Two-electron density-matrix bounds for SnH₂⁺ with H1–Sn–H2 at 180°, (5e, 6o)

The model geometry is C2v, with these bond lengths in Å: each Sn–H 1.73. Angle: H1–Sn–H2 120°. From there the angle H1–Sn–H2 is set to 180°. H is the Coulomb Hamiltonian of 5 electrons in the 6 natural orbitals of a ²A₁ CASSCF/def2-SVP (core potential on Sn) solution, with 9 inner orbitals (4 a₁, 1 a₂, 2 b₁, 2 b₂) kept full. This finite model is defined by its integrals in double precision, and its lower bounds say nothing about the continuum.

Orbitals (C2v labels; main atomic weights):
1 (a₁): σ(Sn–H); Sn 5s 65%, H 1s 33%
2 (b₂): σ(Sn–H); H 1s 54%, Sn 5p 43%
3 (a₁): Sn 5pπ
4 (a₁): σ*(Sn–H); H 1s 64%, Sn 5s 34%
5 (b₂): σ*(Sn–H); Sn 5p 51%, H 1s 45%
6 (b₁): Sn 5pπ

The determinant Φ with occupations |221000⟩ and unpaired spins up lies at −214.1401 hartree. E is H's lowest doublet eigenvalue, in millihartree (mEh) from there, and −E will be called the correlation energy. How closely does each positivity condition bound E, and what does it forbid?

Energy bounds are rounded outwards (lower ones down, upper ones up). The gaps and percentages that follow come from the printed numbers, and are rounded down where marked ≥.

⟨H⟩ is linear in the one- and two-electron density matrices (the moments), so its minimum under conditions that every state obeys is a lower bound, here certified in interval arithmetic. The minimizing moments are called the optimum. With annihilators a, occupations n = a†a and their total N, ⟨B†B⟩ ≥ 0 for any linear combination B of monomials aa (D), a†a† (Q) or a†a (G). For aaa (T1) or a†aa (T2), the three-electron terms cancel in ⟨B†B + BB†⟩ ≥ 0. With S_z = S = 1/2, the sum rules are ⟨X(N↑ − 3)⟩ = ⟨X(N↓ − 2)⟩ = ⟨XS₊⟩ = 0 for X = 1 or a†a. They fix 3 ↑↑, 6 ↑↓ and 1 ↓↓ electron pairs, and 3, 12 and 6 hole pairs. The 314 distinct moments fill blocks of these sizes.
operators | A₁ | A₂ | B₁ | B₂
D, Q, ΔS_z = 0 | 14 | 4 | 6 | 12
D, Q, ΔS_z = ±1 | 4 | 2 | 3 | 6
G, ΔS_z = 0 | 28 | 8 | 12 | 24
G, ΔS_z = ±1 | 14 | 4 | 6 | 12
T1, ΔS_z = ±1/2 | 27 | 18 | 17 | 28
T1, ΔS_z = ±3/2 | 4 | 6 | 4 | 6
T2, ΔS_z = ±1/2 | 99 | 54 | 57 | 96
T2, ΔS_z = ±3/2 | 27 | 18 | 17 | 28

H couples Φ by V = 118 mEh to a function with occupations |201200⟩ that lies Δ = 711 above it, so those two alone reach about Δ/2 − √(V² + Δ²/4) = −19. Full CI (59 ²A₁ functions) gives a state Ψ with the leading weights |221000⟩ 0.938, |201200⟩ 0.028, |111110⟩ 0.012, |121100⟩ 0.010, |021002⟩ 0.0037, |021200⟩ 0.0031 and occupations 1.961, 1.926, 1.000, 0.086, 0.019, 0.009. Ψ proves E ≤ −49.7011 and is numerically exact, so a lower bound's gap to that is its own slack. Among cheaper upper bounds, CISD (27 functions) gives −48.52, CISDT (48 functions) gives −49.08 and CISDTQ (58 functions) gives −49.7010, with excitations counted by orbital occupations.

In the ladder, Pauli caps each spin orbital at one electron. An eigenvalue is the least value of a condition's mean square over B with coefficients of norm 1, and the last column has those below −10⁻⁵ of the next two conditions, at each optimum.
conditions | E ≥ | gap | gap over −E | seconds | eigenvalues
D | −1344 | 1294.2989 | 2604% | 0.1 | Q −1.5, G −3.8
D+Pauli | −856 | 806.2989 | 1622% | 0.1 | Q −0.98, G −2.4
DQ | −88.8 | 39.0989 | 79% | 0.1 | G −0.13, T1 −0.097
DG | −56.00 | 6.2989 | 13% | 0.2 | Q −0.011, T1 −0.015
DQG | −54.65 | 4.9489 | 10% | 0.2 | T1 −0.010, T2 −0.016
DQG+T1 | −50.722 | 1.0209 | 2.1% | 0.5 | T2 −0.0019
DQG+T2 | −49.7345 | 0.0334 | 0.067% | 2.0 | T1 −0.00005
DQG+T1+T2 | −49.7244 | 0.0233 | 0.047% | 2.0 | –

D alone lets orbital 2 [σ(Sn–H)] hold 2.48 electrons, and Pauli closes 38% of the D gap.

The D+Pauli optimum violates Q, for example on orbitals 1, 2 [σ(Sn–H)]. Take B₁ = a†₂↑a†₂↓ and B₂ = a†₁↑a†₁↓.
rounded mean of | Ψ | D+Pauli
B₁†B₁ = (1−n₂↑)(1−n₂↓) = 1 − n₂↑ − n₂↓ + n₂↑n₂↓ | 0.030 | 0.470
B₂†B₂ = (1−n₁↑)(1−n₁↓) = 1 − n₁↑ − n₁↓ + n₁↑n₁↓ | 0.008 | 0.301
B₁†B₂ = a₂↓a₂↑a†₁↑a†₁↓ = a†₁↑a†₁↓a₂↓a₂↑ | 0.010 | −1.195
In the last column the cross term's size exceeds the Cauchy–Schwarz limit √(0.470×0.301) = 0.376. For B = B₁ + B₂, ⟨B†B⟩ = 0.470 + 0.301 − 2×1.195 = −1.619, against 0.058 in Ψ. In all, Q closes 95% of the D+Pauli gap. Imposing this 2×2 block alone gives E ≥ −735, or 16% of the gain from Q. All of Q on these 2 orbitals gives E ≥ −540, or 41% of that gain.

The DQ optimum violates G, for example on orbital 2 [σ(Sn–H)]. For B = a†₂↑a₂↓, B†B = (1−n₂↑)n₂↓ = n₂↓ − n₂↑n₂↓ has the mean 0.007 in Ψ, but −0.040 in that optimum. In all, G closes 87% of the DQ gap. Imposing this inequality alone gives E ≥ −85.2, or 11% of the gain from G.

The DG optimum violates Q, for example on orbitals 1, 2 [σ(Sn–H)] and 4, 5 [σ*(Sn–H)]. Take B₁ = a†₁↑a†₅↑ and B₂ = a†₂↑a†₄↑.
rounded mean of | Ψ | DG
B₁†B₁ = (1−n₁↑)(1−n₅↑) = 1 − n₁↑ − n₅↑ + n₁↑n₅↑ | 0.0121 | 0.0140
B₂†B₂ = (1−n₂↑)(1−n₄↑) = 1 − n₂↑ − n₄↑ + n₂↑n₄↑ | 0.0061 | 0.0015
B₁†B₂ = a₅↑a₁↑a†₂↑a†₄↑ = a†₂↑a†₄↑a₅↑a₁↑ | −0.0064 | −0.0069
In the last column the cross term's size exceeds the Cauchy–Schwarz limit √(0.0140×0.0015) = 0.0046. For B = B₁ + 2B₂, ⟨B†B⟩ = 0.0140 + 4×0.0015 − 4×0.0069 = −0.0076, against 0.0109 in Ψ. In all, Q closes 21% of the DG gap. Imposing this 2×2 block alone gives E ≥ −55.96, or 3.0% of the gain from Q. All of Q on these 4 orbitals gives E ≥ −55.48, or 39% of that gain.

The DQG optimum violates T1, for example on orbitals 1 [σ(Sn–H)], 3 [Sn 5pπ], 4 [σ*(Sn–H)] and 6 [Sn 5pπ]. Take B₁ = a₆↑a₄↑a₃↓ and B₂ = a₆↑a₃↑a₁↓ (braces are anticommutators).
rounded mean of | Ψ | DQG
{B₁†, B₁} = n₃↓n₄↑n₆↑ + (1−n₃↓)(1−n₄↑)(1−n₆↑) = 1 − n₃↓ − n₄↑ − n₆↑ + n₃↓n₄↑ + n₃↓n₆↑ + n₄↑n₆↑ | 0.948 | 0.949
{B₂†, B₂} = n₁↓n₃↑n₆↑ + (1−n₁↓)(1−n₃↑)(1−n₆↑) | 0.007 | 0.001
{B₁†, B₂} = [n₆↑ + (1−n₆↑)]a†₃↓a†₄↑a₃↑a₁↓ = a†₃↓a†₄↑a₃↑a₁↓ | −0.081 | −0.095
In the last column the cross term's size exceeds the Cauchy–Schwarz limit √(0.949×0.001) = 0.031. For B = B₁ + 7B₂, ⟨B†B + BB†⟩ = 0.949 + 49×0.001 − 14×0.095 = −0.332, against 0.157 in Ψ. In all, T1 closes 79% of the DQG gap. Imposing this 2×2 block alone gives E ≥ −54.16, or 12% of the gain from T1. All of T1 on these 4 orbitals gives E ≥ −53.50, or 29% of that gain.

The DQG optimum violates T2, for example on orbitals 1 [σ(Sn–H)], 3 [Sn 5pπ], 4 [σ*(Sn–H)] and 6 [Sn 5pπ]. Take B₁ = a†₁↓a₆↑a₃↓, B₂ = a†₆↓a₃↓a₁↑ and B₃ = a†₄↑a₆↑a₃↑, with {B₂†, B₃} = 0.
rounded mean of | Ψ | DQG
{B₁†, B₁} = (1−n₁↓)n₃↓n₆↑ + n₁↓(1−n₃↓)(1−n₆↑) = n₁↓ − n₁↓n₃↓ − n₁↓n₆↑ + n₃↓n₆↑ | 0.975 | 0.979
{B₂†, B₂} = n₁↑n₃↓(1−n₆↓) + (1−n₁↑)(1−n₃↓)n₆↓ | 0.012 | 0.014
{B₃†, B₃} = n₃↑(1−n₄↑)n₆↑ + (1−n₃↑)n₄↑(1−n₆↑) | 0.011 | 0.007
{B₁†, B₂} = [n₃↓ + (1−n₃↓)]a†₆↑a†₆↓a₁↓a₁↑ = a†₆↑a†₆↓a₁↓a₁↑ | −0.061 | −0.097
{B₁†, B₃} = [n₆↑ + (1−n₆↑)]a†₃↓a†₄↑a₃↑a₁↓ = a†₃↓a†₄↑a₃↑a₁↓ | −0.081 | −0.095
For B = B₁ + 4B₂ + 5B₃, the last column gives ⟨B†B + BB†⟩ = 0.979 + 16×0.014 + 25×0.007 − 8×0.097 − 10×0.095 = −0.348, against 0.144 in Ψ. In all, T2 closes 99.3% of the DQG gap. Imposing this 3×3 block alone gives E ≥ −54.29, or 7.3% of the gain from T2. All of T2 on these 4 orbitals gives E ≥ −52.90, or 36% of that gain.

The DQG+T1 optimum violates T2, for example on orbitals 1, 2 [σ(Sn–H)], 3 [Sn 5pπ] and 4, 5 [σ*(Sn–H)]. Take B₁ = a†₃↓a₂↑a₁↑ and B₂ = a†₃↓a₅↑a₄↑.
rounded mean of | Ψ | DQG+T1
{B₁†, B₁} = n₁↑n₂↑(1−n₃↓) + (1−n₁↑)(1−n₂↑)n₃↓ = n₃↓ + n₁↑n₂↑ − n₁↑n₃↓ − n₂↑n₃↓ | 0.9403 | 0.9416
{B₂†, B₂} = (1−n₃↓)n₄↑n₅↑ + n₃↓(1−n₄↑)(1−n₅↑) | 0.0005 | 0.0001
{B₁†, B₂} = [(1−n₃↓) + n₃↓]a†₁↑a†₂↑a₅↑a₄↑ = a†₁↑a†₂↑a₅↑a₄↑ | −0.0164 | −0.0233
In the last column the cross term's size exceeds the Cauchy–Schwarz limit √(0.9416×0.0001) = 0.0097. For B = B₁ + 27B₂, ⟨B†B + BB†⟩ = 0.9416 + 729×0.0001 − 54×0.0233 = −0.2437, against 0.4192 in Ψ. In all, T2 closes 98% of the DQG+T1 gap. Imposing this 2×2 block alone gives E ≥ −50.715, or 0.7% of the gain from T2. All of T2 on these 5 orbitals gives E ≥ −50.033, or 69% of that gain.

The optima's moments, here and above, are uncertified. In this selection, n with no arrow counts both spins, and S is an orbital's spin.
rounded mean of | Ψ | DQG+T1+T2 | DQG+T1 | DQG | DQ
n₁ | 1.961 | 1.961 | 1.960 | 1.957 | 1.896
n₂ | 1.926 | 1.926 | 1.922 | 1.915 | 1.859
n₃ | 1.000 | 0.999 | 0.994 | 0.991 | 0.890
n₄ | 0.086 | 0.086 | 0.090 | 0.093 | 0.206
n₅ | 0.019 | 0.019 | 0.019 | 0.021 | 0.048
n₆ | 0.009 | 0.009 | 0.014 | 0.022 | 0.100
a†₄↑a†₄↓a₂↓a₂↑ | −0.163 | −0.163 | −0.163 | −0.169 | −0.247
a†₆↑a†₆↓a₁↓a₁↑ | −0.061 | −0.061 | −0.065 | −0.097 | −0.217
a†₄↑a†₄↓a₁↓a₁↑ | −0.055 | −0.055 | −0.056 | −0.056 | −0.019
S₄·S₅ | −0.008 | −0.008 | −0.008 | −0.009 | 0.007
S₁·S₂ | −0.008 | −0.008 | −0.008 | −0.003 | 0.035

So −49.7244 ≤ E ≤ −49.7011. CISD provably holds at least 48.52/54.65 ≥ 88.7% of the correlation energy by DQG, and 48.52/49.7244 ≥ 97.5% by DQG+T1+T2.